Lowest level of a quantum-well structure with 450 meV barriers

In this cross-section the outer rectangles reach to infinity. The inner columns are 3, 5 and 3 nm wide, and the inner rows, from the top, 3, 8 and 4 nm high.

  1    2    3   [4]   5
  6   [7]  [8]  [9]  10
 11  [12]  13  [14]  15
[16] [17] [18] [19]  20
 21   22   23  [24]  25

Brackets mark the well material, with V = 0 and effective mass m = 0.025. Elsewhere V = 450 meV and m = 0.067. Bound the lowest level E of −∇·c∇ + V in the plane, where c = (38.1/m) meV·nm², and its binding energy below the continuum of the quantum wells. Where is the coarse lower bound's slack?

Bounds, including those on the binding energy, are rounded outwards (lower ones down, upper ones up). Gaps and binding energies come from the printed bounds.

In meV and nm, c = 1524 in the well and 568.7 outside. Motion along any one column or row costs at least that line's one-dimensional lowest level ε.

line | well widths | ε ≥
column 1, 6, 11, 16, 21 | 4 nm | 169.2
column 2, 7, 12, 17, 22 | 15 nm | 34.5
column 3, 8, 13, 18, 23 | 3 nm and 4 nm | 169.2
column 4, 9, 14, 19, 24 | unbounded | 0
column 5, 10, 15, 20, 25 | no well | 450
row 1, 2, 3, 4, 5 | 3 nm | 216.4
row 6, 7, 8, 9, 10 | 11 nm | 53.4
row 11, 12, 13, 14, 15 | 3 nm and 3 nm | 211.2
row 16, 17, 18, 19, 20 | unbounded | 0
row 21, 22, 23, 24, 25 | 3 nm | 216.4

The outermost lines put the continuum's edge between 169.272 and 169.273. With ε as the potential along the other axis, and the smaller c throughout, the adiabatic bound is E ≥ 118.8 by columns and 97.6 by rows. Hard walls around a 4 nm strip give E ≤ 1524×π²/16 ≤ 940.1, too high to show binding.

Hersch's method gives each shared border its own number p, and adds p∫ψ² over that border to the energy on one side and −p∫ψ² on the other, which changes nothing in total. Each rectangle then separates into intervals with these Robin coefficients at their ends (c∂ψ/∂n + pψ = 0), and E is at least the lowest rectangle's level. The table gives each interval's two coefficients and its ground state, with rounded constants and coordinates measured within the rectangle, and adds up the exact levels, each rounded down.

rectangle | x ends: ground state | y ends: ground state | level ≥
1 | (open, −250): exp(0.440x) | (−320, open): exp(−0.563y) | 450 − 110.0 − 180.1 = 159.9
2 | (250, 70): cos(0.386x − 0.85) | (−460, open): exp(−0.809y) | 450 + 84.8 − 372.2 = 162.6
3 | (−70, −210): cosh(0.397x − 0.32) | (−340, open): exp(−0.598y) | 450 − 89.6 − 203.3 = 157.1
4 | (210, 400): cos(0.344x − 0.38) | (−210, open): exp(−0.138y) | 180.4 − 29.0 = 151.4
5 | (−400, open): exp(−0.703x) | (−60, open): exp(−0.106y) | 450 − 281.4 − 6.4 = 162.2
6 | (open, −500): exp(0.879x) | (250, 320): cos(0.513y − 0.71) | 450 − 439.7 + 149.7 = 160.0
7 | (500, 90): cos(0.324x − 0.79) | (−250, 460): sinh(0.0561(3−y) + 0.19) | 159.9 − 4.8 = 155.1
8 | (−90, 0): cosh(0.114(5−x)) | (230, 340): cos(0.336y − 0.42) | −20.0 + 172.1 = 152.1
9 | (0, 410): cos(0.265x) | (−40, 210): cos(0.174y + 0.15) | 106.6 + 45.9 = 152.5
10 | (−410, open): exp(−0.721x) | (−50, 60): sinh(0.0579(3−y) + 0.62) | 450 − 295.7 − 2.0 = 152.3
11 | (open, −230): exp(0.404x) | (−340, −250): cosh(0.598(8−y) − 0.94) | 450 − 93.1 − 203.7 = 153.2
12 | (230, 290): cos(0.323x − 0.44) | (−140, 250): sinh(0.0713(8−y) + 0.47) | 159.0 − 7.8 = 151.2
13 | (−290, −250): cosh(0.549(5−x) − 1.1) | (−260, −230): cosh(0.465(8−y) − 1.3) | 450 − 171.6 − 123.0 = 155.4
14 | (250, 410): cos(0.358x − 0.43) | (−230, 40): cosh(0.167(8−y) + 0.16) | 195.3 − 42.5 = 152.8
15 | (−410, open): exp(−0.721x) | (−40, 50): sinh(0.0617(8−y) + 0.87) | 450 − 295.7 − 2.2 = 152.1
16 | (open, −100): exp(0.0656x) | (410, 340): cos(0.324y − 0.69) | −6.6 + 159.9 = 153.3
17 | (100, 10): cos(0.151x − 0.41) | (430, 140): cos(0.278y − 0.79) | 34.7 + 117.7 = 152.4
18 | (−10, 120): cos(0.111x + 0.059) | (350, 260): cos(0.296y − 0.66) | 18.8 + 133.3 = 152.1
19 | (−120, 420): cos(0.191x + 0.39) | (190, 230): cos(0.251y − 0.46) | 55.7 + 95.8 = 151.5
20 | (−420, open): exp(−0.739x) | (60, 40): cos(0.203y − 0.48) | 450 − 310.3 + 23.4 = 163.1
21 | (open, −30): exp(0.0528x) | (open, −410): exp(0.721y) | 450 − 1.6 − 295.7 = 152.7
22 | (30, 70): cos(0.235x − 0.22) | (open, −430): exp(0.756y) | 450 + 31.3 − 325.2 = 156.1
23 | (−70, −200): cosh(0.383x − 0.33) | (open, −350): exp(0.615y) | 450 − 83.4 − 215.5 = 151.1
24 | (200, 400): cos(0.341x − 0.37) | (open, −190): exp(0.125y) | 177.2 − 23.7 = 153.5
25 | (−400, open): exp(−0.703x) | (open, −60): exp(0.106y) | 450 − 281.4 − 6.4 = 162.2

Hence E ≥ 151.1, set by rectangle 23. Subdividing tightens this. Each row below uses the optimal p on its grid for the lower bound, and Rayleigh–Ritz with piecewise biquadratic functions for the upper one. Those end in exponential tails.

parts per inner side | per open side | numbers p | lower | upper | gap/binding | time
1 | 1 | 40 | 152.9 | 186.6 | 389% | 6 ms
2 | 2 | 180 | 158.1 | 163.2 | 59% | 20 ms
4 | 4 | 760 | 159.87 | 160.77 | 10% | 60 ms
8 | 8 | 3120 | 160.41 | 160.64 | 2.7% | 0.4 s
16 | 17 | 13284 | 160.561 | 160.618 | 0.66% | 2.3 s

It binds by 8.654 to 8.712 meV (the table divides by the first), where the adiabatic bound allows 50.5 and the certificate 18.2.

With undivided rectangles, the best p makes all 25 levels equal, and their Lagrange multipliers act as probabilities. On the best trial state the 25 inequalities have a total slack of 160.618 − 152.9 ≈ 7.7. The shares, uncertified, are:

rectangle | multiplier | trial probability | slack
16 | 25.2% | 25.2% | 2.8%
18 | 17.2% | 17.7% | 2.5%
17 | 11.3% | 12.5% | 2.3%
12 | 11.6% | 8.7% | 8.6%
19 | 5.5% | 6.3% | 1.3%
13 | 4.5% | 5.1% | 19.1%
11 | 4.2% | 4.7% | 39.2%
14 | 3.8% | 4.3% | 2.1%
24 | 4.5% | 3.3% | 4.4%
21 | 3.0% | 3.1% | 0.1%
23 | 2.5% | 2.7% | 13.1%
22 | 1.1% | 1.4% | 0.7%
8 | 1.2% | 1.0% | 0.6%
20 | 0.7% | 0.8% | <0.1%
15 | 0.6% | 0.7% | <0.1%
7 | 0.8% | 0.6% | 0.5%
9 | 0.5% | 0.6% | 0.1%
25 | 0.7% | 0.5% | 0.2%
4 | 0.5% | 0.3% | 0.4%
3 | 0.3% | 0.2% | 1.1%
6 | 0.1% | 0.1% | 0.8%
the other four together | 0.2% | 0.2% | 0.1%